A local energy with a node for a quadratic-plus-quartic potential in three dimensions

(a) A particle in three dimensions has H = −∇² + V with V = 4r⁴ − 2r² (ħ²/2m = 1). E₀ < E₁ < … are its levels among radial states. Bound the excited level E₁.
(b) E₀ < E₁ < … are its levels with angular momentum ℓ = 1. The rest is as in (a).
(c) E₀ < E₁ < … are its levels with angular momentum ℓ = 3. The rest is as in (a).

Bounds are rounded outwards (lower ones down, upper ones up). Gaps and percentages come from the rounded numbers as printed.

(a) Here ∇²ψ = ψ″ + 2ψ′/r, with weight r².

Let ξ = P exp(−∫W dr) have one node. States that vanish at ξ's node form a subspace of codimension one, on which Barta's argument works on each side, so E₁ ≥ inf U with U = Hξ/ξ = V + div W − W² + (2WP′ − ∇²P)/P and div W = W′ + 2W/r. W is chosen to cancel the pole, and primes mean d/dr.

Take P = r² − 1/2 and W = 3r. Then
  2WP′ − ∇²P = 12r² − 6 = 12(r² − 1/2)
  V + div W − W² = 4r⁴ − 11r² + 9
  U = 4r⁴ − 11r² + 21
  U − 67/5 = 4r⁴ − 11r² + 38/5 = 4(r² − 11/8)² + 3/80 ≥ 0
so E₁ ≥ 67/5 = 13.4.

Upper bound. The eigenvalues of H on any two-dimensional subspace, its Ritz values, lie above E₀ and E₁ in turn. Take φ = e^(−3r²/2) and the orthogonal χ = (r² − 1/2)φ. Matrix elements are taken as (g, Hh) = ∫(g′h′ + Vgh). Averaging over the normalized φ², ⟨rⁿ⁺²⟩/⟨rⁿ⟩ = (n + 3)/6, so ⟨r²⟩ = 1/2, ⟨r⁴⟩ = 5/12, ⟨r⁶⟩ = 35/72 and ⟨r⁸⟩ = 35/48. Then
  (φ, Hφ) = ⟨4r⁴ + 7r²⟩ = 5/3 + 7/2 = 31/6
  (φ, Hχ) = ⟨4r⁶ + 5r⁴ − 19r²/2⟩ = 35/18 + 25/12 − 19/4 = −13/18
  (χ, Hχ) = ⟨4r⁸ + 3r⁶ − 18r⁴ + 47r²/4⟩ = 35/12 + 35/24 − 15/2 + 47/8 = 11/4
  ‖χ‖² = ⟨r⁴ − r² + 1/4⟩ = 5/12 − 1/2 + 1/4 = 1/6
The Ritz values solve (E − 31/6)(E − 33/2) = 169/54, so E₀ ≤ 65/6 − √((17/3)² + 169/54) = 65/6 − √11418/18 < 4.90 and E₁ ≤ 65/6 + √((17/3)² + 169/54) = 65/6 + √11418/18 < 16.77.

So 13.40 ≤ E₁ ≤ 16.77, a gap of 29% of the spacing E₁ − E₀ (11.6). Numerically (uncertified) E₁ ≈ 16.474. On the same scale the lower bound misses it by 27%, and the upper by 2.6%.

(b) Writing ψ = rYf(r), with Y a spherical harmonic, makes f a radial function in 5 dimensions, with ∇²f = f″ + 4f′/r and weight r⁴.

States that vanish at ξ's node form a subspace of codimension one, on which Barta's argument works on each side, so E₁ ≥ inf U with U = Hξ/ξ = V + div W − W² + (2WP′ − ∇²P)/P and div W = W′ + 4W/r.

Take P = r² − 3/4 and W = 10r/3. Then
  2WP′ − ∇²P = 40r²/3 − 10 = (40/3)(r² − 3/4)
  V + div W − W² = 4r⁴ − 118r²/9 + 50/3
  U = 4r⁴ − 118r²/9 + 30
  U − 77/4 = 4r⁴ − 118r²/9 + 43/4 = 4(r² − 59/36)² + 1/162 ≥ 0
so E₁ ≥ 77/4 > 19.2.

Upper bound. Take φ = √r·e^(−7r²/4) and the orthogonal χ = (r² − 6/7)φ. Averaging over the normalized φ², ⟨rⁿ⁺²⟩/⟨rⁿ⟩ = (n + 6)/7, so ⟨1/r²⟩ = 7/4, ⟨r²⟩ = 6/7, ⟨r⁴⟩ = 48/49, ⟨r⁶⟩ = 480/343 and ⟨r⁸⟩ = 5760/2401. Then
  (φ, Hφ) = ⟨4r⁴ + 41r²/4 − 7/2 + 1/(4r²)⟩ = 192/49 + 123/14 − 7/2 + 7/16 = 7559/784
  (φ, Hχ) = ⟨4r⁶ + 191r⁴/28 − 135r²/7 + 17/4 − 3/(14r²)⟩ = 1920/343 + 2292/343 − 810/49 + 17/4 − 3/8 = −1031/2744
  (χ, Hχ) = ⟨4r⁸ + 95r⁶/28 − 3149r⁴/98 + 6229r²/196 − 33/7 + 9/(49r²)⟩ = 23040/2401 + 11400/2401 − 75576/2401 + 18687/686 − 33/7 + 9/28 = 54885/9604
  ‖χ‖² = ⟨r⁴ − 12r²/7 + 36/49⟩ = 48/49 − 72/49 + 36/49 = 12/49
The Ritz values solve (E − 7559/784)(E − 18295/784) = 1062961/1843968, so E₀ ≤ 12927/784 − √((671/98)² + 1062961/1843968) < 9.6 and E₁ ≤ 12927/784 + √((671/98)² + 1062961/1843968) < 23.4.

So 19.2 ≤ E₁ ≤ 23.4, a gap of 31% of the spacing E₁ − E₀ (13.5). Numerically (uncertified) E₁ ≈ 23.03. On the same scale the lower bound misses it by 28%, and the upper by 2.7%.

(c) Writing ψ = r³Yf(r), with Y a spherical harmonic, makes f a radial function in 9 dimensions, with ∇²f = f″ + 8f′/r and weight r⁸.

States that vanish at ξ's node form a subspace of codimension one, on which Barta's argument works on each side, so E₁ ≥ inf U with U = Hξ/ξ = V + div W − W² + (2WP′ − ∇²P)/P and div W = W′ + 8W/r.

Take P = r² − 5/4 and W = 18r/5. Then
  2WP′ − ∇²P = 72r²/5 − 18 = (72/5)(r² − 5/4)
  V + div W − W² = 4r⁴ − 374r²/25 + 162/5
  U = 4r⁴ − 374r²/25 + 234/5
  U − 131/4 = 4r⁴ − 374r²/25 + 281/20 = 4(r² − 187/100)² + 39/625 ≥ 0
so E₁ ≥ 131/4 = 32.75.

Upper bound. Take φ = √r·e^(−2r²) and the orthogonal χ = (r² − 5/4)φ. Averaging over the normalized φ², ⟨rⁿ⁺²⟩/⟨rⁿ⟩ = (n + 10)/8, so ⟨1/r²⟩ = 1, ⟨r²⟩ = 5/4, ⟨r⁴⟩ = 15/8, ⟨r⁶⟩ = 105/32 and ⟨r⁸⟩ = 105/16. Then
  (φ, Hφ) = ⟨4r⁴ + 14r² − 4 + 1/(4r²)⟩ = 15/2 + 35/2 − 4 + 1/4 = 85/4
  (φ, Hχ) = ⟨4r⁶ + 9r⁴ − 59r²/2 + 25/4 − 5/(16r²)⟩ = 105/8 + 135/8 − 295/8 + 25/4 − 5/16 = −15/16
  (χ, Hχ) = ⟨4r⁸ + 4r⁶ − 195r⁴/4 + 465r²/8 − 75/8 + 25/(64r²)⟩ = 105/4 + 105/8 − 2925/32 + 2325/32 − 75/8 + 25/64 = 745/64
  ‖χ‖² = ⟨r⁴ − 5r²/2 + 25/16⟩ = 15/8 − 25/8 + 25/16 = 5/16
The Ritz values solve (E − 85/4)(E − 149/4) = 45/16, so E₀ ≤ 117/4 − √(8² + 45/16) = 117/4 − √1069/4 < 21.08 and E₁ ≤ 117/4 + √(8² + 45/16) = 117/4 + √1069/4 < 37.43.

So 32.75 ≤ E₁ ≤ 37.43, a gap of 29% of the spacing E₁ − E₀ (16.2). Numerically (uncertified) E₁ ≈ 37.240. On the same scale the lower bound misses it by 28%, and the upper by 1.2%.